Rabi-coupled bosons on the plaquette square lattice at filling 1/2

Each site of the infinite plaquette square lattice (disjoint 2×2 plaquettes, joined by link bonds) holds any number of bosons a and b, with n = n_a + n_b. A site has 2 plaquette bonds and 2 link bonds.
H = −Σ_plaquette K_ij − ½ Σ_link K_ij + Σ u_i, with K_ij = a_i†a_j + b_i†b_j + h.c. and u = n_a(n_a − 1) + n_b(n_b − 1) + n_a n_b − 2(a†b + b†a).
Bound e, the lowest energy per site at mean density ⟨n⟩ = 1/2.

Bounds and percentage ranges are rounded outwards (lower ends down, upper ends up). Gaps and other percentages come from the printed numbers.

Anderson's bound writes H as a sum of overlapping cluster Hamiltonians h, each at least its lowest level. A chemical potential handles the density: replacing u by v = u + 4.4n shifts e by 2.2. Each h conserves N = Σ n, so small N can be diagonalized (levels at or near the minimum are rounded down, to certified floors). For the tail of large N, h is bounded by a sum of one-site floors, since ±K_ij ≤ n_i + n_j, and minimizing over the composition, with a†b + b†a ≤ n, gives u ≥ ¾n² − 3n.
A plaquette bond has h = −K₁₂ + (1/3)(v₁ + v₂). On |b, b⟩, |a, b⟩, |a, a⟩, |b², 0⟩, |ab, 0⟩, |a², 0⟩ (symmetrized) it is [44/15, −(2/3)√2, 0, −2, 0, 0; −(2/3)√2, 44/15, −(2/3)√2, 0, −2, 0; 0, −(2/3)√2, 44/15, 0, 0, −2; −2, 0, 0, 3.6, −(2/3)√2, 0; 0, −2, 0, −(2/3)√2, 49/15, −(2/3)√2; 0, 0, −2, 0, −(2/3)√2, 3.6]. For N = 0…3 the lowest levels are 0, −0.2001, −0.169, 0.1. For whole n the floor is 0.25n² − (8/15)n ≥ 0.3n − 2/3 on each end, so h ≥ 0.3N − 4/3, which is at least −0.1334 from N = 4 on.
A link bond has 1/2 times the h of a plaquette bond.
So e ≥ −2.2 − 0.2001 − 0.1001 ≥ −2.501.

For the star of bonds around a site, let h be 0.56u + 2.37n at the centre, plus the mean of 0.28u + 1.41n − K over its 2 plaquette neighbours, plus the mean of 0.16u + 0.71n − 0.5K over its 2 link neighbours. For N = 0…5 the lowest levels are 0, −0.106, −0.1541, −0.154, −0.111, −0.027, and none is below 0.096 from there to N = 10. For whole n the floor is 0.42n² − 0.81n ≥ 0.2n − 0.59 on the centre, 0.105n² − 0.215n ≥ 0.2n − 0.41 on each of 2 tips and 0.06n² − 0.135n ≥ 0.2n − 0.465 on each of 2 tips, so h ≥ 0.2N − 2.34, which is at least −0.14 from N = 11 on. The stars add up to H with u replaced by u + 4.49n, so e ≥ −2.245 − 0.1541 ≥ −2.400.

Trial states bound e from above. The best Gutzwiller product of one-site states that was found has probabilities P(0), P(1), … ≈ 0.579, 0.348, 0.067, 0.006, <0.001, … with |⟨a⟩| = 0.50 and |⟨b⟩| = 0.50. From its unrounded amplitudes, on-site energy −0.873 and hopping −1.474 give e ≤ −2.347. Products of clusters of 2 sites, holding 1/2 of the plaquette bonds, give −2.350. Those of 3 sites, holding 1/2 of the plaquette bonds and 1/6 of the link bonds, give −2.350.

In the table, a cluster's bonds first have equal weights within a class, each with its share of its ends. Then each u, n and bond gets its own weight. The chemical potential is optimized for every entry. Sectors up to the listed N are certified one by one, on symmetric states, which hold the lowest level by Perron–Frobenius. Gaps from the reweighted bounds to −2.350 are relative to T = 1.47, the size of the hopping energy in the cluster product.
clusters | sites | N ≤ | states in the largest sector | e ≥ (equal) | e ≥ (reweighted) | gap | seconds
bonds | 2, 2 | 18 | 670 | −2.501 | −2.501 | 10% | 1
pairs of adjacent bonds of one class | 3, 3 | 7 | 416 | −2.428 | −2.428 | 5.3% | 0.5
4-rings | 4, 4, 4 | 8 | 1635 | −2.421 | −2.421 | 4.8% | 0.9
stars | 5 | 10 | 26978 | −2.400 | −2.399 | 3.3% | 5

Once averaged over the lattice's symmetries, a state has the same ⟨n⟩, ⟨u⟩ and ⟨K⟩ throughout each class, and reweighting exploits that. The optimum of the equally weighted stars has these uncertified averages:
part | averages | its best share of the class's u or K
α: 1 site of degree 4 | ⟨n⟩ = 0.51, ⟨u⟩ = −0.925 | 0.56
β: 2 sites of degree 1 | ⟨n⟩ = 0.50, ⟨u⟩ = −0.922 | 0.28
γ: 2 sites of degree 1 | ⟨n⟩ = 0.47, ⟨u⟩ = −0.870 | 0.16
2 plaquette bonds α–β | ⟨K⟩ = 1.00 | 1.00
2 link bonds α–γ | ⟨K⟩ = 0.97 | 1.00
After reweighting, ⟨u⟩ = −0.914 on sites, ⟨K⟩ = 0.99 on plaquette bonds and ⟨K⟩ = 0.99 on link bonds. Leaving the weights of n or of u unoptimized gives −2.400 or −2.400. With all weights free, also making equivalent sites agree on every P(n) up to n = 4 adds nothing visible. At the reweighted optimum (−2.399) the 5-site cluster has N = 2 and 3 with weights 0.50 and 0.50, and P(n) ≈ 0.557, 0.388, 0.054, 0.001, <0.001, … on a site of degree 4, against 0.577, 0.352, 0.066, 0.005, <0.001, … in the cluster product. Thus −2.399 ≤ e ≤ −2.350, and the Gutzwiller bound is too high by 0.20% to 3.6% of T.

With the hopping scaled by s, using reweighted 4-rings:
s | e ≥ | Gutzwiller e ≤
1/4 | −1.321 | −1.272
1/2 | −1.681 | −1.618
3/4 | −2.050 | −1.980
5/4 | −2.793 | −2.717
3/2 | −3.167 | −3.088
2 | −3.915 | −3.832
As e is concave in s, the true hopping energy at s = 1 is at least (−3.915 + 2.35)/1 = −1.565 and at most (−2.35 + 1.321)/0.75 = −1.372.